The saturation field of a Heisenberg magnet on a trigonal bipyramid

Site i has spin sᵢ and spin vector Sᵢ (ħ = 1). When −BΣᵢ Sᵢᶻ is added, the fully polarized state is a ground state exactly when B ≥ B*. Enclose B* for
  (a) H = 2S₁·S₂ + 2S₁·S₃ + S₁·S₄ + S₁·S₅ + 2S₂·S₃ + S₂·S₄ + S₂·S₅ + S₃·S₄ + S₃·S₅, with all spins 1/2
  (b) H = S₁·S₂ + S₁·S₃ + S₁·S₄ + S₁·S₅ + S₂·S₃ + S₂·S₄ + S₂·S₅ + S₃·S₄ + S₃·S₅, with spin 2 on sites 1, 2 and 3; 3/2 on sites 4 and 5
  (c) H = 2S₁·S₂ + 2S₁·S₃ + S₁·S₄ + S₁·S₅ + 2S₂·S₃ + S₂·S₄ + S₂·S₅ + S₃·S₄ + S₃·S₅, with spin 1/2 on sites 1, 2 and 3; 3/2 on sites 4 and 5
  (d) H = 3S₁·S₂ + 3S₁·S₃ + S₁·S₄ + S₁·S₅ + 3S₂·S₃ + S₂·S₄ + S₂·S₅ + S₃·S₄ + S₃·S₅, with all spins 1/2

(a) Put nᵢ = sᵢ − Sᵢᶻ ≥ 0 and let J be the couplings. Counted from the polarized state, the energy is Σ Jnᵢnⱼ + Σ (B − Σⱼ Jsⱼ)nᵢ plus the transverse exchange. With |A|² = A†A, that exchange is the cross part of W/2, where
  W = (1/5)|S₁⁺ + S₂⁺ + S₃⁺ + 5S₄⁺|² + (1/5)|S₁⁺ + S₂⁺ + S₃⁺ + 5S₅⁺|² + (8/5)|S₁⁺ + S₂⁺ + S₃⁺|².
The rest of W is Σ κᵢSᵢ⁻Sᵢ⁺, and Sᵢ⁻Sᵢ⁺ = nᵢ(2sᵢ + 1 − nᵢ) ≤ 2sᵢnᵢ. Both W and Σ Jnᵢnⱼ are nonnegative and can be dropped. So no number of flips lowers the energy once B ≥ Σⱼ Jsⱼ + κᵢsᵢ at every site:
site | Σⱼ Jsⱼ | κᵢ | field
1 | 3 | 1/5 + 1/5 + 8/5 = 2 | 4
2 | 3 | 1/5 + 1/5 + 8/5 = 2 | 4
3 | 3 | 1/5 + 1/5 + 8/5 = 2 | 4
4 | 3/2 | 5 | 4
5 | 3/2 | 5 | 4
So B* ≤ 4.

One magnon, made by Σ uᵢSᵢ⁻, lowers the energy if B < Σ Jsᵢsⱼ(uᵢ − uⱼ)²/Σ sᵢuᵢ². With u = (0, 1, −1, 0, 0),
  B* ≥ [2·1² + (1/2)·2²]/[1²] = 4. The bounds meet, so B* = 4.

(b) Now
  W = (1/2)|S₁⁺ + S₂⁺ + S₃⁺ + 2S₄⁺|² + (1/2)|S₁⁺ + S₂⁺ + S₃⁺ + 2S₅⁺|².
It is enough that B reach these fields:
site | Σⱼ Jsⱼ | κᵢ | field
1 | 7 | 1/2 + 1/2 = 1 | 9
2 | 7 | 1/2 + 1/2 = 1 | 9
3 | 7 | 1/2 + 1/2 = 1 | 9
4 | 6 | 2 | 9
5 | 6 | 2 | 9
So B* ≤ 9.

With u = (4, −3, −4, 2, 2),
  B* ≥ [4·7² + 4·8² + 6·2² + 4·1² + 6·5² + 6·6²]/[4·4² + 2·3² + 3·2²] = 9. The bounds meet, so B* = 9.

(c) Now
  W = (1/3)|S₁⁺ + S₂⁺ + S₃⁺ + 3S₄⁺|² + (1/3)|S₁⁺ + S₂⁺ + S₃⁺ + 3S₅⁺|² + (4/3)|S₁⁺ + S₂⁺ + S₃⁺|².
It is enough that B reach these fields:
site | Σⱼ Jsⱼ | κᵢ | field
1 | 5 | 1/3 + 1/3 + 4/3 = 2 | 6
2 | 5 | 1/3 + 1/3 + 4/3 = 2 | 6
3 | 5 | 1/3 + 1/3 + 4/3 = 2 | 6
4 | 3/2 | 3 | 6
5 | 3/2 | 3 | 6
So B* ≤ 6.

With u = (−1, 0, 1, 0, 0),
  B* ≥ [4·1² + (1/2)·2²]/[1²] = 6. The bounds meet, so B* = 6.

(d) Now
  W = (1/8)|S₁⁺ + S₂⁺ + S₃⁺ + 8S₄⁺|² + (1/8)|S₁⁺ + S₂⁺ + S₃⁺ + 8S₅⁺|² + (11/4)|S₁⁺ + S₂⁺ + S₃⁺|².
It is enough that B reach these fields:
site | Σⱼ Jsⱼ | κᵢ | field
1 | 4 | 1/8 + 1/8 + 11/4 = 3 | 11/2
2 | 4 | 1/8 + 1/8 + 11/4 = 3 | 11/2
3 | 4 | 1/8 + 1/8 + 11/4 = 3 | 11/2
4 | 3/2 | 8 | 11/2
5 | 3/2 | 8 | 11/2
So B* ≤ 11/2.

With u = (1, −1, 0, 0, 0),
  B* ≥ [(3/4)·2² + (5/2)·1²]/[1²] = 11/2 = 5.5. The bounds meet, so B* = 11/2 = 5.5.